One biased qubit and two modes with anisotropic and quadrature coupling

With Pauli matrices X, Y, Z and untruncated oscillators a and b, in units of a's quantum,
H = 0.25X + 1.5Z + a†a + 0.5b†b + [(0.8X − 0.4iY)a† + h.c.] + [0.5iYb† + h.c.].
Bound the ground energy E from below, by sums of squares and by constraints on the ground state's moments.

Bounds are rounded outwards (lower ones down, upper ones up). Gaps and percentages come from the printed numbers, unless stated otherwise.

H is real. A Ritz state with up to 10 quanta gives E ≤ −1.70301354, which is S ≈ 0.182 below the uncoupled level at −1.521. Dropping the squares A†A with A = 0.8X − 0.4iY + a and 0.5A†A with A = iY + b leaves −1.3 + 0.25X + 0.86Z, so E ≥ −2.1957, a gap of 2.7 S.

Any other squares A†A may be dropped too, if what remains acts on the qubit alone. Letting A combine a, a†, b, b† and qubit operators of the same symmetry gives −1.7374, closing 93% of that gap. Further terms in A, the best pair first, with the runners-up in brackets:
Zb and Zb†: −1.7116, 98% closed (in their place, the pair with Za would reach about −1.7158 and that with Xa −1.7280).
Xa and Xa†: −1.7095, 99% closed (in their place, the pair with Za would reach about −1.7104 and that with iYb −1.7113).
iYb and iYb†: −1.7069, 99% closed (in their place, the pair with iYa would reach about −1.7075 and that with Xb −1.7085).

Pruned and rounded, such a certificate is H = R + Σ Qᵢⱼvᵢ†vⱼ, with Q positive semidefinite and given by its lower triangle:
v = (1, X, iY, a, a†, Zb, Zb†),
Q = [0.049; 0.125, 0.984; −0.105, −0.75, 0.585; −0.034, 0.666, −0.497, 0.96; 0.034, 0.134, −0.097, 0, 0.04; 0.043, 0.296, −0.171, 0.025, 0.106, 0.436; −0.043, −0.204, 0.171, −0.106, −0.025, 0, 0.064].
Expanding reproduces H's terms with oscillators, here up to adjoints:
Xa: 0.666 + 0.134 = 0.8
iYa: 0.497 − 0.097 = 0.4
iYb: −0.296 − 0.204 = −0.5
a†a: 0.96 + 0.04 = 1
b†b: 0.436 + 0.064 = 0.5
a: −0.034 + 0.034 = 0
Xb: −0.171 + 0.171 = 0
Zb: 0.043 − 0.043 = 0
Zab: −0.106 + 0.106 = 0
Zb†a: 0.025 − 0.025 = 0
What remains is R = −1.722, so E ≥ −1.722. This short version closes 96% of the first gap.

Allowing every A that is linear in the oscillators is the same as minimizing ⟨H⟩ over moments of degree 2 with all ⟨A†A⟩ ≥ 0, and gives −1.7055. An eigenstate also has ⟨[H, O]⟩ = 0, which that optimum violates. Of the most violated cases, these four gain most, with shares from unrounded bounds:
[H, Xa] = −0.8 − 0.4Z − Xa + 3iYa + 0.8(Za² − Za†a) − Zab + Zb†a has the mean 0.011. Imposed alone, it closes 1.5% of what is left.
[H, Zb] = −0.5X − 0.5iYb − 0.5Zb − 0.8(Xab − Xa†b) − 1.6i(Yab + Ya†b) + Xb² − Xb†b has the mean 0.0072. Imposed alone, it closes under 1% of what is left.
[H, Za] = 0.4X − 0.8iY − 0.5iYa − Za − 0.8(Xa² − Xa†a) − 1.6i(Ya² + Ya†a) + Xab − Xb†a has the mean 0.0035. Imposed alone, it closes under 1% of what is left.
[H, iYa] = −0.4 − 0.8Z + 3Xa − iYa − 0.5Za − 1.6(Za² + Za†a) has the mean 0.0055. Imposed alone, it closes under 1% of what is left.
A ground state has ⟨O†[H, O]⟩ ≥ 0 as well, since O cannot lower its energy. The cases that limit the fourth moments are
O = a²: ⟨1.6Xa†²a − 0.8iYa†²a + 2a†²a²⟩ ≤ 0.
O = ab: ⟨0.5iYa†b†a + 0.8Xa†b†b − 0.4iYa†b†b + 1.5a†b†ab⟩ ≤ 0.
O = b²: ⟨iYb†²b + b†²b²⟩ ≤ 0.

In the table O runs over the products whose commutator fits the degree, and ⟨Oᵢ†[H, Oⱼ]⟩ is a positive matrix.
constraints | moments | lower bound | gap/S | time
degree 2: squares | 32 | −1.7055 | 0.014 | 10 ms
and [H, O] | 32 | −1.70382 | 0.0044 | 10 ms
and O†[H, O] | 32 | −1.70382 | 0.0044 | 20 ms
degree 4: squares alone | 145 | −1.7055 | 0.014 | 70 ms
and O†[H, O] for O = a², ab, b² | 145 | −1.703071 | 3.2e-4 | 60 ms
and [H, O] | 145 | −1.703042 | 1.6e-4 | 80 ms
and O†[H, O] | 145 | −1.70301384 | 1.6e-6 | 0.1 s
Squares of degree 4 alone gain nothing, as their quartic terms cannot cancel. The solver's residuals are bounded with the ground state's ‖aᵏψ‖ ≤ 1.2ᵏ and ‖bᵏψ‖ ≤ 1, which follow from taking those powers for O. Maximizing ⟨H⟩ under the last row's constraints gives E ≤ −1.702975 with no trial state.

With ⟨H⟩ held below the Ritz bound, the sixth row encloses these moments of the equal mixture of ground states:
moment | first row's optimum (uncertified) | proved
⟨X⟩ | −0.363 | [−0.3667, −0.3663]
⟨Z⟩ | −0.829 | [−0.8348, −0.8345]
⟨Xa⟩ | −0.231 | [−0.2270, −0.2267]
⟨iYa⟩ | 0.056 | [0.0583, 0.0587]
⟨iYb⟩ | 0.222 | [0.2109, 0.2114]
⟨a²⟩ | 0.208 | [0.2047, 0.2050]
⟨a†a⟩ | 0.127 | [0.1232, 0.1234]
⟨b†b⟩ | 0.100 | [0.0890, 0.0895]